Bose–Hubbard model on the triangular lattice at fixed chemical potential: moment bootstrap

Each site of the infinite triangular lattice holds any number of bosons, n = b†b. A site has 6 neighbours.
H = −Σ_⟨ij⟩ (b_i†b_j + h.c.) + 8 Σ n_i(n_i − 1).
Bound e, the lowest energy per site over all particle numbers.

Bounds and proved ranges are rounded outwards (lower ends down, upper ends up). Gaps come from the rounded bounds.

For a first lower bound, dropping (b_i − b_j)†(b_i − b_j) ≥ 0 from every bond leaves 8n(n − 1) − 6n on each site. For n = 0, 1, 2, … this convex function starts 0, −6, 4, 30, so e ≥ −6.

Trial states give the upper bounds −2.227 from a mean-field product with ⟨n⟩ = 0.68 and |⟨b⟩| = 0.72; −2.264 from a product of clusters of 4 sites.

The bootstrap works with the moments of a large periodic lattice's ground state, which stays a ground state when averaged over the space group, complex conjugation and the global phase. Let 1 be a neighbour of site 0, and average over the choices. Then
e = 8⟨b†²b²⟩ − 6⟨b₀†b₁⟩.
Minimizing this under constraints that the ground state obeys gives a lower bound. For any operators O, the matrix ⟨O†O′⟩ is positive (positivity), and ⟨[H, O]⟩ = 0 (stationarity). As no O can lower the energy, the matrix G(O, O′) = ½⟨O†[H, O′] + O′†[H, O]⟩ is positive too (stability). For example,
G(b, b) = −16⟨b†²b²⟩ + 6⟨b₀†b₁⟩
G(b†, b†) = 32⟨n⟩ + 16⟨b†²b²⟩ − 6⟨b₀†b₁⟩
G(n, n) = 6⟨b₀†b₁⟩
G(b², b²) = −16⟨b†²b²⟩ − 32⟨b†³b³⟩ + 12⟨b₀†²b₀b₁⟩
G(b†b², b†b²) = −16⟨b†²b²⟩ − 48⟨b†³b³⟩ − 16⟨b†⁴b⁴⟩ + 12⟨b₀†²b₀b₁⟩ + 6⟨b₀†³b₀²b₁⟩
G(b†², b†²) = 32 + 256⟨n⟩ + 208⟨b†²b²⟩ + 32⟨b†³b³⟩ − 24⟨b₀†b₁⟩ − 12⟨b₀†²b₀b₁⟩
G(b, b†b²) = −16⟨b†²b²⟩ − 16⟨b†³b³⟩ + 6⟨b₀†²b₀b₁⟩

The first rung is positivity for the operators 1, b₀², b₀³, and b, b† and n on site 0 and its 6 neighbours. Later rungs add stationarity and stability, which grow with the moments in use, and these groups of operators with their adjoints (not counting any that the first rung has):
hops (12 operators): b_i†b_j, n_j on bonds at site 0
far (24 operators): b within two steps
cubics (62 operators): b_i, n_i b_i, n_i b_j, b_i†b_j² on the hops' bonds
pairs (25 operators): b_i², b_i b_j there
quartics (37 operators): b_i†²b_i², b_i†²b_i b_j, n_i n_j there
integers: ⟨O†(n₀ − m)(n₀ − m − 1)O′⟩ is positive, for m = 0…3 and O of degree 2 or less
Each dual certificate is checked in interval arithmetic. Its residual is controlled by a priori bounds ⟨b†ᵏbᵏ⟩ ≤ 1.4, 0.52, 0.38, 0.28, … for k = 1, 2, …, which follow from G(bᵏ, bᵏ) ≥ 0.

Each row keeps the earlier constraints. Where there was a choice, the first column shows the gap that each candidate would leave, and the best was taken. Gaps to −2.264 are relative to the size of the best trial state's hopping energy, which is 3.14.
gap if added | added | moments | largest matrix | e ≥ | gap | seconds (other candidates excluded)
– | first rung | 9 | 8 | −6.001 | 119% | 0.02
– | stationarity and stability | 14 | 8 | −6.001 | 119% | 0.02
hops 30%, far 119%, cubics 15%, pairs 119%, quartics 117%, integers 119%* | cubics | 65 | 38 | −2.727 | 15% | 0.06
hops 14%, far 13%, pairs 14%, quartics 14%, integers 12% | integers | 98 | 38 | −2.653 | 12% | 0.2
hops 11%, far 10%, pairs 12%, quartics 12% | far | 131 | 50 | −2.593 | 10% | 0.3
hops 10%, pairs 10%, quartics 9.9% | quartics | 167 | 50 | −2.576 | 9.9% | 0.3
hops 8.0%, pairs 9.5% | hops | 527 | 57 | −2.515 | 8.0% | 2
– | pairs | 527 | 57 | −2.513 | 7.9% | 2
The last rung has 51 stationarity equations. Its gap is 20% without stability, 10% without cubics, 10%* without quartics, 9.6% without far, 9.5% without hops, 8.5% without integers, 8.0% without stationarity and 8.0% without pairs. An asterisk means that the solver stalled short of the optimum, and the entry is the best that was certified with those constraints or some of them.

Some optimal moments of the first and last rungs follow. They are uncertified, and quantities at an optimum use their unrounded values. Extremizing a moment on the last rung, with the energy held below the best trial state's, proves a range for it. A dash marks a first-rung moment that isn't in e.
moment | first rung | last rung | proved range
⟨n⟩ | 1.00 | 0.72 | 0.60 to 0.84
⟨b†²b²⟩ | 0.000 | 0.107 | 0.062 to 0.138
⟨b₀†b₁⟩ | 1.00 | 0.56 | 0.46 to 0.60
⟨n₀n₁⟩ | – | 0.47 | 0.31 to 0.67
⟨b†³b³⟩ | – | 0.007 | 0.001 to 0.012
At the last optimum, G(b, b†b²)² ≤ G(b, b) G(b†b², b†b²) reads 0.609² ≤ 1.66 × 0.502. The density is strictly between 0 and 1, which excludes a Mott insulator of integer filling. In all, −2.513 ≤ e ≤ −2.264. Fitted to the last rung's moments, the operator A ≈ b₀ + 1.72n₀b₀ − 0.24 Σ_j b_j + 0.012n₀ Σ_j b_j − 0.098 Σ_j n_j b_j has ⟨A†A⟩ = 0.0011 before rounding, against 0.72 for its first term alone, so its square is a nearly tight constraint.

With stationarity, stability, cubics, integers and far added, at other chemical potentials:
coefficient of Σ n | e ≥ | trial state's e | ⟨n⟩
4 | −0.41 | −0.28 | 0.18 to 0.41
−4 | −6.16 | −5.58 | 0.85 to 1.13
−8 | −10.79 | −9.90 | 1.06 to 1.40